Weighted cluster bounds for the t–J model on a two-dimensional net with triangles, four-rings and four sites per cell at n = 1/2

Spin-½ electrons move on an infinite two-dimensional lattice with sites A, B, C and D in each cell, and the operators c are projected so that no site is doubly occupied. Each cell's bonds, with the far end's cell offset in brackets, are of five types:
  α: A–B, B–D
  β: A–D
  γ: B–B(0,1)
  δ: B–C(0,1), B–C(1,1)
  ζ: C–C(0,1)
Coordination numbers are 2 for A and D, 6 for B, and 4 for C.

  H = Σ_bonds [−t T_ij + J(S_i·S_j − (1/4) n_i n_j)],

with T_ij = Σ_σ (c†_iσ c_jσ + h.c.), n_i = n_i↑ + n_i↓ and S_i the spin at i. Here t = −1 and J = 2. There are n = 1/2 electrons per site, or 2 per cell, and e is the ground-state energy per site. How well do clusters of 2 to 10 sites bound e from below?

Bounds are rounded outwards (lower ones down, upper ones up), and levels are rounded down unless marked “about”. Unless stated otherwise, gaps and percentages come from the printed numbers.

Single bonds. Sharing each site's terms equally among its bonds writes H − μ Σ n_i, with μ = −3.5, as a sum of two-site operators h.
  α, 2 per cell (1 = A, 2 = B): h = T_12 + 2 S_1·S_2 − 0.5 n_1 n_2 + 1.75 n_1 + (7/12) n_2. With N = 0 to 2 electrons the lowest levels are 0, 7/6 − (1/12)√193 ≥ 0.0089 and 1/3.
  β, 1 per cell (1 = A, 2 = D): h = T_12 + 2 S_1·S_2 − 0.5 n_1 n_2 + 1.75(n_1 + n_2). The levels are 0, 0.75 and 1.5.
  γ, 1 per cell (1 = B, 2 = B): h = T_12 + 2 S_1·S_2 − 0.5 n_1 n_2 + (7/12)(n_1 + n_2). The levels are 0, −5/12 and −5/6.
  δ, 2 per cell (1 = B, 2 = C): h = T_12 + 2 S_1·S_2 − 0.5 n_1 n_2 + (7/12) n_1 + 0.875 n_2. The levels are 0, 35/48 − (1/48)√2353 ≥ −0.2815 and −13/24.
  ζ, 1 per cell (1 = C, 2 = C): h = T_12 + 2 S_1·S_2 − 0.5 n_1 n_2 + 0.875(n_1 + n_2). The levels are 0, −0.125 and −0.25.
A cell has ⟨Σ n_i⟩ = 2, so e ≥ [2 × (0) + 0 − 0.8334 + 2 × (−0.5417) − 0.25 − 3.5 × 2]/4 = −2.2917.

Upper bounds come from trial states. Uncorrelated sites, filled at random, have energy −0.21875. A Fermi sea with one fixed spin direction on each site (hardly any net spin) gives e ≤ −1.0941. Separate strips holding 13/14 of the bonds, in matrix-product states of bond dimension 120, give e ≤ −1.1640. Large domains of trial states with densities 1/4 and 3/4 give e ≤ −1.1808. A gap is the distance from a lower bound to −1.1808, relative to the energy −0.21875 + 1.1808 ≈ 0.9621 gained over the uncorrelated sites.

Anderson's clusters. Averaging a ground state over the lattice's symmetries keeps its energy and gives equivalent terms equal means. The equivalent sites are A ~ D. So if a cluster operator h has the same total coefficient, for each type of term, as one cell of H − μ Σ n_i, then 4e − 2μ = ⟨h⟩, which is at least the lowest level λ of h over all sectors of particle number and Sᶻ. Each bound has its own best μ, and a cluster's means refer to a mixture of the lowest states of h with the right density. Several clusters (I, II, …) may share h, and then their λ add. In equal sharing, each of them counts once for every symmetric copy that it has per cell. The table gives the lower bound on e when each total is shared equally, and when the shares are optimized. Sites are named by position, so B10 is site B of cell (1,0).
row | sites | shape | bonds | largest sector | equal weights | optimized | gap | seconds
(a) | A00 B00 D00; B00 C00 C01; A00 B00 B01 | triangle; path; path | 2α 1β; 1δ 1ζ; 1α 1γ | 6 | −2.1991 | −1.8413 | 69% | 0.1
(b) | A00 B00 D00 B01; B00 B01 C01 C02 | triangle, one dangling site; 4-ring | 2α 1β 1γ; 1γ 2δ 1ζ | 12 | −1.6967 | −1.6454 | 48% | 0.2
(c) | A00 B00 D00 C01; B00 B01 C01 C02 | triangle, one dangling site; 4-ring | 2α 1β 1δ; 1γ 2δ 1ζ | 12 | −1.7270 | −1.6436 | 48% | 0.2
(d) | A00 B00 D00 B01 C01; A00 B00 C00 D00 C01 | triangle, two dangling sites; triangle, two dangling sites | 2α 1β 1γ 1δ; 2α 1β 1δ 1ζ | 30 | −1.7289 | −1.6529 | 49% | 0.3
(e) | A00 B00 D00 B01 C01 C02 | triangle, 4-ring | 2α 1β 1γ 2δ 1ζ | 90 | −1.5995 | −1.5827 | 42% | 0.2
(f) | A00 B00 D00 A01 B01 C01 C02 | triangle, 4-ring, one dangling site | 3α 1β 1γ 2δ 1ζ | 210 | −1.5927 | −1.5819 | 42% | 0.4
(g) | A00 B00 D00 B01 C01 C02 C11 | triangle, 4-ring, one dangling site | 2α 1β 1γ 3δ 1ζ | 210 | −1.5710 | −1.5006 | 33% | 0.5
(h) | A00 B00 D00 A01 B01 C01 D01 C02 | two triangles, 4-ring | 4α 2β 1γ 2δ 1ζ | 560 | −1.5806 | −1.5806 | 42% | 0.2
(i) | B00 A01 B01 C01 D01 B02 C02 C12 | triangle, 4-ring, two dangling sites | 2α 1β 2γ 3δ 1ζ | 560 | −1.5449 | −1.4311 | 26% | 1
(j) | A00 B00 D00 A01 B01 C01 D01 C02 C11 | two triangles, 4-ring, one dangling site | 4α 2β 1γ 3δ 1ζ | 1680 | −1.5584 | −1.4935 | 33% | 3
(k) | B00 A01 B01 C01 D01 B02 C02 C03 C12 | triangle, two 4-rings, one dangling site | 2α 1β 2γ 4δ 2ζ | 1680 | −1.4748 | −1.3748 | 20% | 2
(l) | A00 B00 D00 A01 B01 C01 D01 C02 C11 C12 | two triangles, two 4-rings | 4α 2β 1γ 4δ 2ζ | 4200 | −1.4905 | −1.4905 | 32% | 2
(m) | A00 B00 D00 A01 B01 C01 D01 B02 C02 C12 | two triangles, 4-ring, two dangling sites | 4α 2β 2γ 3δ 1ζ | 4200 | −1.5563 | −1.4272 | 26% | 5
With equal weights (d), (h), (j), (l) and (m) each lose to some smaller cluster. Optimized, (i) with 8 sites beats every equal-weight row. At equal size, optimized (i) beats (h) and (m) beats (l) despite having fewer bonds.

Number the sites as listed, from 1. Row (a) has bonds α 12 23, β 13 in I, δ 13, ζ 23 in II and α 12, γ 23 in III. Its optimized weights, at μ = −1.91, round to
  h on I = 2(T_12 + T_23)/2 + T_13 + 1.77(S_1·S_2 + S_2·S_3)/2 + 2 S_1·S_3 − 1.06(n_1 n_2 + n_2 n_3)/2 − 0.5 n_1 n_3 + 3.12(n_1 + n_3)/2 + 0.03 n_2.
  h on II = 2 T_13 + T_23 + 4 S_1·S_3 + 2 S_2·S_3 − n_1 n_3 − 0.5 n_2 n_3 + 0.16 n_1 − 0.27 n_2 + 2.18 n_3.
  h on III = T_23 + 2.23 S_1·S_2 + 2 S_2·S_3 + 0.06 n_1 n_2 − 0.5 n_2 n_3 + 0.7 n_1 + 1.41 n_2 + 0.31 n_3.
With 0, 1, 2, … electrons the lowest levels are about 0.00, −0.602, −0.604, 0.09 on I; 0.00, −1.36, −2.662, −2.662 on II; 0.00, −0.281, −0.280, −0.14 on III. The proved minima give e ≥ [−0.6038 − 2.6625 − 0.2813 − 1.91 × 2]/4 = −1.8419. A separate certificate, not shown, has less rounded coefficients, and its own minima over all particle numbers give −1.8413.

Row (c) has bonds α 12 23, β 13, δ 24 in I and γ 12, δ 13 24, ζ 34 in II. Its optimized weights, at μ = −2.27, round to
  h on I = 2(T_12 + T_23)/2 + T_13 + 1.87 T_24 + 4(S_1·S_2 + S_2·S_3)/2 + 2 S_1·S_3 + 0.35 S_2·S_4 − (n_1 n_2 + n_2 n_3)/2 − 0.5 n_1 n_3 − 3.65 n_2 n_4 + 4.54(n_1 + n_3)/2 + 2.2 n_2 + 2.19 n_4.
  h on II = T_12 + 0.13(T_13 + T_24)/2 + T_34 + 2 S_1·S_2 + 3.65(S_1·S_3 + S_2·S_4)/2 + 2 S_3·S_4 − 0.5 n_1 n_2 + 2.65(n_1 n_3 + n_2 n_4)/2 − 0.5 n_3 n_4 + 0.07(n_1 + n_2)/2 + 0.08(n_3 + n_4)/2.
The levels are about 0.000, −0.004, −0.003, −0.005, 2.02 on I; 0.00, −1.03, −2.029, −1.76, −2.031 on II. The proved minima give e ≥ [−0.0054 − 2.0310 − 2.27 × 2]/4 = −1.6441. A separate certificate with less rounded coefficients gives −1.6436.

Row (e) has bonds α 12 23, β 13, γ 24, δ 25 46, ζ 56. Its optimized weights, at μ = −2.062, round to
  h = 2(T_12 + T_23)/2 + T_13 + T_24 + 1.551 T_25 + 0.449 T_46 + T_56 + 4(S_1·S_2 + S_2·S_3)/2 + 2 S_1·S_3 + 2 S_2·S_4 + 2.823 S_2·S_5 + 1.177 S_4·S_6 + 2 S_5·S_6 − (n_1 n_2 + n_2 n_3)/2 − 0.5 n_1 n_3 − 0.5 n_2 n_4 − 2.965 n_2 n_5 + 1.965 n_4 n_6 − 0.5 n_5 n_6 + 4.124(n_1 + n_3)/2 + 2.453 n_2 − 0.391 n_4 + 2.705 n_5 − 0.643 n_6.
The levels are about 0.00, −1.43, −2.206, −2.206, −2.207, −1.79, −0.75. The proved minimum gives e ≥ [−2.2071 − 2.062 × 2]/4 ≥ −1.5828. A separate certificate with less rounded coefficients gives −1.5827.

Row (k) has bonds α 23 35, β 25, γ 13 36, δ 14 37 39 68, ζ 47 78. In its certificate, at μ = −1.8, h is the sum over rows of the coefficient times the average of the operators.
operators | equal share | mean at equal shares (uncertified) | optimized coefficient, rounded
T_ij on δ bonds, total 2:
  T_14, T_68 | 1/2 | −0.01 | 0.21
  T_37 | 1/4 | −0.04 | 1.13
  T_39 | 1/4 | −0.42 | 0.66
S_i·S_j on δ bonds, total 4:
  S_1·S_4, S_6·S_8 | 1/2 | −0.55 | 0.35
  S_3·S_7 | 1/4 | −0.33 | 2.32
  S_3·S_9 | 1/4 | −0.02 | 1.33
n_i n_j on δ bonds, total −1:
  n_1 n_4, n_6 n_8 | 1/2 | 0.98 | 0.59
  n_3 n_7 | 1/4 | 0.87 | −0.71
  n_3 n_9 | 1/4 | 0.03 | −0.88
n_i on B, total 1.8:
  n_1, n_6 | 2/3 | 0.98 | 0.07
  n_3 | 1/3 | 0.88 | 1.73
n_i on C, total 1.8:
  n_4, n_8 | 1/2 | 1.00 | −0.12
  n_7 | 1/4 | 1.00 | 1.3
  n_9 | 1/4 | 0.08 | 0.62
The terms that leave no choice add 2(T_23 + T_35)/2 + T_25 + (T_13 + T_36)/2 + (T_47 + T_78)/2 + 4(S_2·S_3 + S_3·S_5)/2 − (n_2 n_3 + n_3 n_5)/2 + 2 S_2·S_5 − 0.5 n_2 n_5 + 2(S_1·S_3 + S_3·S_6)/2 − 0.5(n_1 n_3 + n_3 n_6)/2 + 2(S_4·S_7 + S_7·S_8)/2 − 0.5(n_4 n_7 + n_7 n_8)/2 + 3.6(n_2 + n_5)/2.
The levels are about 0.00, −0.80, −1.57, −1.70, −1.901, −1.898, −1.898, −1.899, −1.898, −0.91. The proved minimum gives e ≥ [−1.9008 − 1.8 × 2]/4 = −1.3752. A separate certificate with less rounded coefficients gives −1.3748. Equal weights let ⟨n_1 n_4⟩ exceed ⟨n_3 n_9⟩ by 0.95, and the optimum brings both to about 0.89.

Reweighting (k) gains 0.1000, or 34% of its gap at equal weights. By the unrounded bounds of separate runs, reweighting only S_i·S_j gives 55% of that gain, only n_i gives 47%, only n_i n_j gives 47% and only T_ij gives 26%. Reweighting all but S_i·S_j gives 52%, all but n_i gives 97%, all but n_i n_j gives 99% and all but T_ij gives 93%.

The gap 0.1940 of (k) splits among the terms of H by the difference of their uncertified means:
term | coefficient per site | mean in the bound | in the best trial state | part of the gap
T_ij on α bonds | 0.5 | −0.352 | −0.174 | 0.089
T_ij on β bonds | 0.25 | 0.049 | −0.458 | −0.127
T_ij on γ bonds | 0.25 | −0.065 | −0.173 | −0.027
T_ij on δ bonds | 0.5 | −0.052 | −0.191 | −0.070
T_ij on ζ bonds | 0.25 | −0.034 | −0.181 | −0.037
S_i·S_j on α bonds | 1 | −0.009 | −0.107 | −0.098
n_i n_j on α bonds | −0.25 | 0.019 | 0.248 | −0.057
S_i·S_j on β bonds | 0.5 | −0.001 | 0.002 | 0.002
n_i n_j on β bonds | −0.125 | 0.002 | 0.008 | −0.001
S_i·S_j on γ bonds | 0.5 | −0.268 | −0.150 | 0.059
n_i n_j on γ bonds | −0.125 | 0.838 | 0.613 | 0.028
S_i·S_j on δ bonds | 1 | −0.366 | −0.177 | 0.189
n_i n_j on δ bonds | −0.25 | 0.894 | 0.585 | 0.077
S_i·S_j on ζ bonds | 0.5 | −0.396 | −0.161 | 0.118
n_i n_j on ζ bonds | −0.125 | 0.955 | 0.565 | 0.049

Result: −1.3748 ≤ e ≤ −1.1808, a gap of 20%. The lower bound comes from the separate certificate for row (k). The best single-domain mean-field energy found, −1.0941, is too high by 0.0867 to 0.2807.